25 particles with the Coulomb repulsion 1/r in a periodic 2D cell

25 identical classical particles lie in a periodic cell of area 25, which is a 60° rhombus. They and their images interact by v(r) = 1/r, in a uniform neutralizing background. Enclose e₀, the least value of the energy per particle e.

Bounds, including the one on the difference from the infinite crystal, are rounded outwards (lower ones down, upper ones up) after allowing for numerical error, which can move even a round value. Gaps come from the printed bounds.

The edges are 5.373, 5.373, and the wave exp(2πik·x) with indices (n₁ n₂) has k² = q/21.651, where q = n₁² + n₂² − n₁n₂. Take Ewald's split v = s + w with s = erfc(√π r)/r, and let a hat denote the Fourier transform. Then e = b + ½ Σ s(r) + ½ Σ m ŵ(k). The first sum is over a particle's partners and images, averaged over particles, and the second over k ≠ 0, with m = |Σ exp(2πik·x)|²/625. The constant is b = [−ŝ(0) − w(0)]/2 = −2. Both sums are nonnegative, so e₀ ≥ −2.0001.

A Bravais lattice fits if its reciprocal basis has integer indices with determinant ±25. The best found are:
basis | q | first three r (partners) | ½ Σ s | ½ Σ m ŵ | e, at most
(5 0) (0 5) | 25, 25 | 1.075 (6), 1.861 (6), 2.149 (6) | 0.0197421053 | 0.0197421053 | −1.960515789
(1 5) (5 0) | 21, 25 | 0.985 (2), 1.075 (2), 1.197 (2) | 0.02263 | 0.02263 | −1.95474
(3 5) (5 0) | 19, 25 | 0.937 (2), 1.075 (2), 1.342 (2) | 0.0274 | 0.0274 | −1.9452
(1 4) (7 3) | 13, 37 | 0.775 (2), 1.307 (2), 1.409 (2) | 0.06842 | 0.06842 | −1.8631
None of 304 numerical descents beats the first.

Following Delsarte and Yudin, move a function g(x) = Σ g_k cos(2πk·x)/25 from the first sum to the second. Both stay nonnegative if g lies below s summed over images and g_k ≥ −ŵ(k), and the bound rises by [g₀ − g(0)]/2. Linear programs find g, and Taylor bounds on boxes prove the inequality. Gaps are relative to the 0.0395 between b and the upper bound. Unused waves have g_k = 0, so their ½ Σ m ŵ is dropped, which is listed for the best trial on the same scale. The relaxed (dual) optimum can give an unused wave an impossible m ≤ −0.002, and the first with k² < 5.5 is named.
q up to | waves | lower bound | gap | dropped | violated | seconds
7 | 30 | −1.9931 | 82% | 50% | m(3 3) = −0.40 | 0.2
13 | 54 | −1.9831 | 57% | 50% | m(4 4) = −0.36 | 0.2
21 | 84 | −1.9807 | 51% | 50% | m(6 5) = −0.033 | 0.3
48 | 168 | −1.96052096 | 0.013% | under 0.1% | – | 0.3 (second of two passes)
67 | 252 | −1.96052092 | 0.013% | under 0.1% | – | 0.2
109 | 396 | −1.960515842 | 0.00013% | under 0.1% | – | 0.3 (second of two passes)
So −1.960515842 ≤ e₀ ≤ −1.960515789. The smallest gaps also reflect the solver's tolerance, which tightens from row to row.

Some waves of the best certificate, with m averaged over those related by symmetry (uncertified; 0 means zero within the solvers' tolerance):
indices | number | q | k | ŵ | ŵ + g_k | m, relaxed | m, trial
(1 1) | 6 | 1 | 0.215 | 2.75 | 2.77 | 0 | 0
(2 1) | 6 | 3 | 0.372 | 0.942 | 0.946 | 0 | 0
(2 2) | 6 | 4 | 0.430 | 0.654 | 0.651 | 0 | 0
(3 2) | 12 | 7 | 0.569 | 0.271 | 0.251 | 0 | 0
(3 3) | 6 | 9 | 0.645 | 0.165 | 0.140 | 0 | 0
(4 2) | 6 | 12 | 0.744 | 0.0833 | 0.0545 | 0 | 0
(4 3) | 12 | 13 | 0.775 | 0.0672 | 0.0408 | 0 | 0
(4 4) | 6 | 16 | 0.860 | 0.0363 | 0.0146 | 0 | 0
(5 3) | 12 | 19 | 0.937 | 0.0201 | 0.0012 | 0 | 0
(5 4) | 12 | 21 | 0.985 | 0.0138 | 3.1×10⁻⁶ | 0 | 0
(5 5) | 6 | 25 | 1.075 | 0.00658 | 0 | 1 | 1
(6 3) | 6 | 27 | 1.117 | 0.00459 | 4.8×10⁻⁶ | 0 | 0
(6 4) | 12 | 28 | 1.137 | 0.00384 | 8.0×10⁻⁶ | 0 | 0
(6 5) | 12 | 31 | 1.197 | 0.00226 | 4.1×10⁻⁶ | 0 | 0
(6 6) | 6 | 36 | 1.289 | 0.000952 | 0.00085 | 0 | 0
(7 4) | 12 | 37 | 1.307 | 0.000803 | 0.0026 | 0 | 0

The infinite triangular crystal has e = −1.960515789. The trial matches that, and nothing in this cell is more than 5.3×10⁻⁸ lower.